CO₂²¹⁺ as a scalene triangle: a lower bound from the local energy, built term by term

An electron moves around these fixed nuclei, with positions (x, y, z) in bohr:
  1: charge 6 at (−0.23, 0.02, 0)
  2: charge 8 at (0.03, −0.14, 0)
  3: charge 8 at (0.06, 0.14, 0)
E is the ground-state energy. In atomic units, without the constant repulsion between the nuclei, H = −∇²/2 + V, where V is the sum over the nuclei of −(charge)/(distance from the nucleus). Write Δ for ∇².
A variational calculation with many Gaussians gives E ≈ −88.89 (computed). The task is to prove a lower bound without a basis set.

Terms that are alike share a coefficient, and are written as sums:
  Σ is over all the nuclei
  Σ_A is over nucleus 1
  Σ_B is over nucleus 2
  Σ_C is over nucleus 3
  Σ_K is over the pair (1, 2), 0.31 apart
  Σ_L is over the pair (1, 3), 0.31 apart
  Σ_M is over the pair (2, 3), 0.28 apart
  Σ_T is over the triple (1, 2, 3)
Inside a sum, a, b and d are the electron's distances from the first, second and third nucleus. So |∇a| = 1 and Δa = 2/a, and c = ∇a·∇b is the cosine of the angle between the directions to the two nuclei. Also r² = x² + y² + z².

The local energy of φ = exp(−S) is
  W = Hφ/φ = V + ΔS/2 − |∇S|²/2.
For any state ψ, integration by parts gives ⟨ψ|H − W|ψ⟩ = ∫|∇ψ − ψ∇φ/φ|²/2 ≥ 0, so E ≥ inf W (Barta's inequality). Here S must be finite inside the region. It may have cusps, but no kink across a surface, which would add a delta function to W. W is concave in the coefficients of S, so optimizing them is a convex problem with one constraint for each configuration, and only a few constraints are active. Adding a multiple of f to S changes W at the rate Δf/2 − ∇S·∇f. It can raise the best bound by at most its coefficient times the sum of these rates, weighted by the active constraints' Lagrange multipliers. Limits are for ε → 0⁺. Where W diverges, the constraint is that its leading coefficient is not negative, and the rates are those of that coefficient. The rates use the printed coefficients. Multipliers and optimized values are only computed. The multipliers add up to 1, apart from those where W diverges, and negligible ones are left out. “Proved” means that W ≥ the bound was verified for all configurations by interval arithmetic on boxes, with 1/r as a coordinate far away, and with each pole bounded through its coefficient. Proved bounds are rounded down, and the gaps and their percentages come from the bounds and E as printed.

Start with S = α Σ_A(a) + β Σ_B(a) + γ Σ_C(a), a product of orbitals on all the nuclei. W's poles at the nuclei must not be negative, so α ≥ 6, β ≥ 8 and γ ≥ 8. But far away all the ∇a are parallel, so |∇S|² tends to at least 484, and the best bound is only −242. S needs each cusp only near its own nucleus.

Each new term comes from a scan of simple ones, with additive constants sized from the variational calculation. Every candidate in turn is added, with all the coefficients roughly optimized, and one is picked by how close its bound comes to the computed E, with a penalty for a long formula. The other candidates shown are sampled afterwards, favouring those that gain, but leaving out any that beat it or nearly tie. Pairs of the candidates shown are tried too, though some may be skipped. A pair is kept only if it looks clearly better than those tried that include the term picked and have no tiny coefficient. The search also tries dropping a term that it added earlier, or changing any additive constant in it. These tries are reported only when they are adopted.

Round 1. About 310 candidates are tried for a term δf, including these:
  f = Σ_B(√(0.1 + a²)), Δf = Σ_B(3/√(0.1 + a²) − a²/((0.1 + a²)√(0.1 + a²))).
  f = ln(Σ(exp(−6a))), for which, with m for the sum, ∇m = Σ((−6 exp(−6a))∇a), Δm = Σ((36 − 12/a) exp(−6a)) and Δf = Δm/m − |∇m|²/m².
  f = ln(0.5 Σ_A(exp(−6a)) + Σ_B(exp(−6a)) + Σ_C(exp(−6a))).
  f = ln(30 Σ_A(exp(−6a)) + Σ_B(exp(−6a)) + Σ_C(exp(−6a))).
  f = Σ_K(1/(0.1 + ab)), Δf = Σ_K(−2a/(b(0.1 + ab)²) − 2b/(a(0.1 + ab)²) − 2c/(0.1 + ab)² + 2a²/(0.1 + ab)³ + 2b²/(0.1 + ab)³ + 4abc/(0.1 + ab)³).
With all the coefficients optimized again:
  f | best δ | bound
  Σ_B(√(0.1 + a²)) | −2.5 | −212.3
  ln(Σ(exp(−6a))) | −1.7 | −93.5
  ln(0.5 Σ_A(exp(−6a)) + Σ_B(exp(−6a)) + Σ_C(exp(−6a))) | −1.6 | −91.6
  ln(30 Σ_A(exp(−6a)) + Σ_B(exp(−6a)) + Σ_C(exp(−6a))) | −7.1 | −126.4
  Σ_K(1/(0.1 + ab)) | −0.31 | −156.3
Keep ln(0.5 Σ_A(exp(−6a)) + Σ_B(exp(−6a)) + Σ_C(exp(−6a))), so that S = α Σ_A(a) + β Σ_B(a) + γ Σ_C(a) + δ ln(0.5 Σ_A(exp(−6a)) + Σ_B(exp(−6a)) + Σ_C(exp(−6a))).
With δ = −1.58, γ = 0.7, β = 0.74 and α = 0.57, E ≥ −91.7 is proved, which leaves a gap of 2.8 to the computed E.
At the optimum, the active constraints are:
  (1) (−0.049, 0.002, 0.115), 0.20 from nucleus 2: multiplier 0.71
  (2) (0.063, −0.191, 0), 0.061 from nucleus 2: multiplier 0.15
  (3) (0.1, 0.18, 0), 0.057 from nucleus 3: multiplier 0.14

Round 2. About 300 candidates are tried for a term ηf, including these:
  f = Σ_L((a − b)⁴), Δf = Σ_L(8(a − b)³/a − 8(a − b)³/b + 24(1 − c)(a − b)²).
  f = Σ_L((a − b)³), Δf = Σ_L(−6a²/b + 30a + 6b²/a − 30b − 12ac + 12bc).
  f = Σ_M(1/(a + b)), Δf = Σ_M(−2/(a(a + b)²) − 2/(b(a + b)²) + 4(1 + c)/(a + b)³).
  f = Σ_K((a − b)²/(a + b)²), Δf = Σ_K(4(a − b)/(a(a + b)²) − 4(a − b)/(b(a + b)²) + 4(1 − c)/(a + b)² − 4(a − b)²/(a(a + b)³) − 4(a − b)²/(b(a + b)³) + 12(1 + c)(a − b)²/(a + b)⁴).
  f = (x³ − 3xy²)/(0.1 + r²)², Δf = −36x³/(0.1 + r²)³ + 108xy²/(0.1 + r²)³ + 24r²x³/(0.1 + r²)⁴ − 72r²xy²/(0.1 + r²)⁴.
  f = √(0.1 + r²), Δf = 3/√(0.1 + r²) − r²/((0.1 + r²)√(0.1 + r²)).
With all the coefficients optimized again:
  f | rates at (1), (2), (3) | weighted sum | best η | bound
  Σ_L((a − b)⁴) | 0.00034, 0.0044, −1.6 | −0.22 | −1.5 | −91.49
  Σ_L((a − b)³) | 0.033, 0.072, −4.0 | −0.53 | −0.50 | −91.52
  Σ_M(1/(a + b)) | 27, 70, 66 | 39 | 0.030 | −90.60
  Σ_K((a − b)²/(a + b)²) | 13, −4.4, 1.7 | 8.8 | 0.025 | −91.50
  (x³ − 3xy²)/(0.1 + r²)² | 2.1, 76, 85 | 25 | 0.021 | −91.26
  √(0.1 + r²) | 1.7, −2.2, −2.4 | 0.54 | 2.7 | −90.34
Keep √(0.1 + r²), so that S = α Σ_A(a) + β Σ_B(a) + γ Σ_C(a) + δ ln(0.5 Σ_A(exp(−6a)) + Σ_B(exp(−6a)) + Σ_C(exp(−6a))) + η√(0.1 + r²).
With η = 2.7, δ = −1.79, γ = −0.49, β = −0.47 and α = 0.17, E ≥ −90.41 is proved, which leaves a gap of 1.5.
At the optimum, the active constraints are:
  (1) (−0.09, 0.01, 0.21), 0.25 from nucleus 1: multiplier 0.54
  (2) (−0.04, 0, 0.05), 0.16 from nucleus 2: multiplier 0.32
  (3) (0.09, 0.16, 0), 0.036 from nucleus 3: multiplier 0.08
  (4) (0.05, −0.16, 0), 0.028 from nucleus 2: multiplier 0.06

Round 3. About 290 candidates are tried for a term ζf, including these:
  f = ln(0.5 Σ_A(exp(−15a)) + Σ_B(exp(−15a)) + Σ_C(exp(−15a))).
  f = Σ_A(ln(0.1 + a²)), Δf = Σ_A(6/(0.1 + a²) − 4a²/(0.1 + a²)²).
  f = y/(0.1 + r²), Δf = 8r²y/(0.1 + r²)³ − 10y/(0.1 + r²)².
  f = Σ_M(ab/(0.5 + a + b)), Δf = Σ_M(2a/(b(0.5 + a + b)) + 2b/(a(0.5 + a + b)) + 2c/(0.5 + a + b) − 2a(2 + c)/(0.5 + a + b)² − 2b(2 + c)/(0.5 + a + b)² + 4ab(1 + c)/(0.5 + a + b)³).
  f = x²/(0.1 + r²)², Δf = 2/(0.1 + r²)² − 28x²/(0.1 + r²)³ + 24r²x²/(0.1 + r²)⁴.
With all the coefficients optimized again:
  f | rates at (1), (2), (3), (4) | weighted sum | best ζ | bound
  ln(0.5 Σ_A(exp(−15a)) + Σ_B(exp(−15a)) + Σ_C(exp(−15a))) | 99, 31, −250, −360 | 22 | 0.031 | −89.85
  Σ_A(ln(0.1 + a²)) | −5.16, 21.4, −24.2, −22.9 | 0.75 | 0.14 | −90.27
  y/(0.1 + r²) | −1.7, −3.9, −55, 73 | −2.2 | no gain (meaning under about 1% of what is left to gain)
  Σ_M(ab/(0.5 + a + b)) | −1.76, 0.570, 5.83, 8.60 | 0.21 | 0.72 | −90.20
  x²/(0.1 + r²)² | 20, 58, −39, 15 | 27 | 0.0047 | −90.27
Keep ln(0.5 Σ_A(exp(−15a)) + Σ_B(exp(−15a)) + Σ_C(exp(−15a))), so that S = α Σ_A(a) + β Σ_B(a) + γ Σ_C(a) + δ ln(0.5 Σ_A(exp(−6a)) + Σ_B(exp(−6a)) + Σ_C(exp(−6a))) + η√(0.1 + r²) + ζ ln(0.5 Σ_A(exp(−15a)) + Σ_B(exp(−15a)) + Σ_C(exp(−15a))).
With ζ = 0.03, η = 2.7, δ = −1.9, γ = −0.57, β = −0.53 and α = 0.015, E ≥ −89.88 is proved, which leaves a gap of 0.99.
At the optimum, the active constraints are:
  (1) (−0.03, −0.05, 0.08), 0.13 from nucleus 2: multiplier 0.47
  (2) (−0.22, 0.03, 0.19), 0.19 from nucleus 1: multiplier 0.37
  (3) (0.09, 0.16, 0), 0.036 from nucleus 3: multiplier 0.09
  (4) (0.07, −0.15, 0), 0.041 from nucleus 2: multiplier 0.07

Round 4. About 290 candidates are tried for a term κf, including these:
  f = Σ_M(ab/(0.2 + a + b)), Δf = Σ_M(2a/(b(0.2 + a + b)) + 2b/(a(0.2 + a + b)) + 2c/(0.2 + a + b) − 2a(2 + c)/(0.2 + a + b)² − 2b(2 + c)/(0.2 + a + b)² + 4ab(1 + c)/(0.2 + a + b)³).
  f = Σ_B(1/(0.1 + a²)), Δf = Σ_B(8a²/(0.1 + a²)³ − 6/(0.1 + a²)²).
  f = Σ_M((a − b)²/(a + b)²), Δf = Σ_M(4(a − b)/(a(a + b)²) − 4(a − b)/(b(a + b)²) + 4(1 − c)/(a + b)² − 4(a − b)²/(a(a + b)³) − 4(a − b)²/(b(a + b)³) + 12(1 + c)(a − b)²/(a + b)⁴).
  f = Σ_T(abd/(a + b + d)²).
  f = ln(Σ_A(exp(−15a)) + Σ_B(exp(−15a)) + 10 Σ_C(exp(−15a))).
  f = Σ_A(a²/(0.2 + a)), Δf = Σ_A(6/(0.2 + a) − 6a/(0.2 + a)² + 2a²/(0.2 + a)³).
With all the coefficients optimized again:
  f | rates at (1), (2), (3), (4) | weighted sum | best κ | bound
  Σ_M(ab/(0.2 + a + b)) | 0.24, −2.8, 8.4, 6.5 | 0.29 | 0.27 | −89.83
  Σ_B(1/(0.1 + a²)) | −88.5, 104, 111, −207 | −7.6 | −0.0023 | −89.83
  Σ_M((a − b)²/(a + b)²) | 17, 1.2, −86, −65 | −3.9 | no gain
  Σ_T(abd/(a + b + d)²) | −0.32, −0.67, 2.9, 2.3 | 0.024 | no gain
  ln(Σ_A(exp(−15a)) + Σ_B(exp(−15a)) + 10 Σ_C(exp(−15a))) | 27, 94, −250, −140 | 15 | 0.0038 | −89.79
  Σ_A(a²/(0.2 + a)) | 4.0, −1.5, −6.2, −5.8 | 0.36 | 0.62 | −89.61
Keep Σ_A(a²/(0.2 + a)), so that S = α Σ_A(a) + β Σ_B(a) + γ Σ_C(a) + δ ln(0.5 Σ_A(exp(−6a)) + Σ_B(exp(−6a)) + Σ_C(exp(−6a))) + η√(0.1 + r²) + ζ ln(0.5 Σ_A(exp(−15a)) + Σ_B(exp(−15a)) + Σ_C(exp(−15a))) + κ Σ_A(a²/(0.2 + a)).
With κ = 0.6, ζ = 0.04, η = 2.7, δ = −1.93, γ = −0.54, β = −0.523 and α = −0.53, E ≥ −89.64 is proved, which leaves a gap of 0.75.
At the optimum, the active constraints with the largest multipliers are:
  (1) (−0.04, −0.05, 0), 0.11 from nucleus 2: multiplier 0.25
  (2) (0.116, 0.175, 0), 0.066 from nucleus 3: multiplier 0.19
  (3) (−0.25, 0.03, 0.23), 0.23 from nucleus 1: multiplier 0.17
  (4) (−0.04, −0.06, 0.06), 0.12 from nucleus 2: multiplier 0.16

Round 5. About 280 candidates are tried for a term νf, including these:
  f = Σ_C(ln(0.05 + a)), Δf = Σ_C(2/(a(0.05 + a)) − 1/(0.05 + a)²).
  f = Σ_M((a − b)²/(a + b)²).
  f = Σ_L(a/(a + b)), Δf = Σ_L(2/(a(a + b)) − 2(2 + c)/(a + b)² − 2a/(b(a + b)²) + 4a(1 + c)/(a + b)³).
  f = x/√(0.01 + r²), Δf = 3r²x/((0.01 + r²)²√(0.01 + r²)) − 5x/((0.01 + r²)√(0.01 + r²)).
  f = Σ_K(1/(0.1 + ab)).
With all the coefficients optimized again:
  f | best ν | bound
  Σ_C(ln(0.05 + a)) | no gain
  Σ_M((a − b)²/(a + b)²) | 0.0040 | −89.60
  Σ_L(a/(a + b)) | 0.017 | −89.59
  x/√(0.01 + r²) | 0.012 | −89.50
  Σ_K(1/(0.1 + ab)) | 0.0015 | −89.61
Keep x/√(0.01 + r²), so that S = α Σ_A(a) + β Σ_B(a) + γ Σ_C(a) + δ ln(0.5 Σ_A(exp(−6a)) + Σ_B(exp(−6a)) + Σ_C(exp(−6a))) + η√(0.1 + r²) + ζ ln(0.5 Σ_A(exp(−15a)) + Σ_B(exp(−15a)) + Σ_C(exp(−15a))) + κ Σ_A(a²/(0.2 + a)) + νx/√(0.01 + r²).
With ν = 0.013, κ = 0.5, ζ = 0.03, η = 2.8, δ = −1.897, γ = −0.54, β = −0.518 and α = −0.514, E ≥ −89.52 is proved, which leaves a gap of 0.63.

So far, S = −0.514 Σ_A(a) − 0.518 Σ_B(a) − 0.54 Σ_C(a) − 1.897 ln(0.5 Σ_A(exp(−6a)) + Σ_B(exp(−6a)) + Σ_C(exp(−6a))) + 2.8√(0.1 + r²) + 0.03 ln(0.5 Σ_A(exp(−15a)) + Σ_B(exp(−15a)) + Σ_C(exp(−15a))) + 0.5 Σ_A(a²/(0.2 + a)) + 0.013x/√(0.01 + r²)
gives E ≥ −89.52. The gap is 0.71% of the binding energy, −E.

The search went further. Those steps are left out, as each gained little or was not proved, but they did lead to a better bound. The best one proved is E ≥ −89.43, which leaves a gap of 0.54, and comes from
  S = −0.79 Σ_A(a) − 0.48 Σ_B(a) − 0.494 Σ_C(a) − 1.851 ln(0.5 Σ_A(exp(−6a)) + Σ_B(exp(−6a)) + Σ_C(exp(−6a))) + 2.9√(0.1 + r²) + 0.025 ln(0.5 Σ_A(exp(−15a)) + Σ_B(exp(−15a)) + Σ_C(exp(−15a))) + 0.5 Σ_A(a²/(0.2 + a)) + 0.014x/√(0.01 + r²) − 0.04 ln(30 Σ_A(exp(−8a)) + Σ_B(exp(−8a)) + Σ_C(exp(−8a))).